A Delsarte–Yudin test of 3 mutually unbiased real bases in dimension 16 as a ground state of 1/r⁴ on ℝP¹⁵

N = 48 undirected axes in ℝ¹⁶ act as classical particles. Two at an angle θ have the distance r = sin θ. The energy E sums 1/r⁴ over all 1128 pairs, and E₀ is its minimum. The candidate is 3 of the 9 mutually unbiased bases that are known to exist here.

Bounds are rounded outwards (lower ones down, upper ones up). Unlike other decimals, differences from a bound (also as percentages) use its printed value.

A vector is orthogonal to the 15 others of its basis, and has squared overlap 1/16 with the 32 in other bases.

With t = cos²θ, a pair has f(t) = 1/(1 − t)². The zonal polynomials of ℝP¹⁵ are P₁ = (16t − 1)/15, P₂ = (120t² − 36t + 1)/85, P₃ = (704t³ − 440t² + 60t − 1)/323, … Decimals are calculated from unrounded values, and then rounded.
t | partners n | f | P₁ | P₂ | P₃
0 | 15 | 1 | −1/15 | 1/85 | −1/323
1/16 | 32 | 256/225 | 0 | −5/544 | 77/20672
So E/N = ½ Σ n f = 11567/450. The candidate's structure factors S_k = 1 + Σ n P_k are S₁ = 0, S₂ = 15/17, S₃ = 693/646, so it's a 1-design. Any configuration's S_k are sums of squares, and for h = Σ c_k P_k,
2E/N = 48c₀ − h(1) + Σ n (f − h) + Σ_(k≥1) c_k S_k.
A bound needs h ≤ f and c₁, c₂, … ≥ 0.

Interpolating f at its own 0, 1/16, 1/16 gives Newton coefficients 1, 496/225, 12032/3375, and h = 2351/2025 + (3218/1125) P₁ + (25568/10125) P₂. It proves E₀/N ≥ 24.590, and misses the candidate by (c₂S₂)/2 ≈ 1.11.

With S₁ = 0 the 47 partners have the mean t = 2/47, so Jensen's inequality suggests a tangent there. At t = 2/47, f = 2209/2025 and f′ = 207646/91125, so the tangent is h = 2209/1944 + (103823/48600) P₁. The slack f − h = (2209/91125)(t − 2/47)²(139 − 94t)/(1 − t)² is nonnegative on [0, 1). Hence E₀/N ≥ (48c₀ − h(1))/2 = (48 × 2209/1944 − 2209/675)/2, and
25.6353 ≤ E₀/N ≤ 25.7045.

These bounds differ by 0.0692, which is 3.6% of the 1.90 saved over random positions. Of the slack, 66.2% comes from t = 0 and 33.8% from t = 1/16. The candidate is not a ground state: numerical descent reaches a verified E/N ≤ 25.6565, which is below the candidate's E/N by 0.0479, or 69% of the gap. So 25.6353 ≤ E₀/N ≤ 25.6565.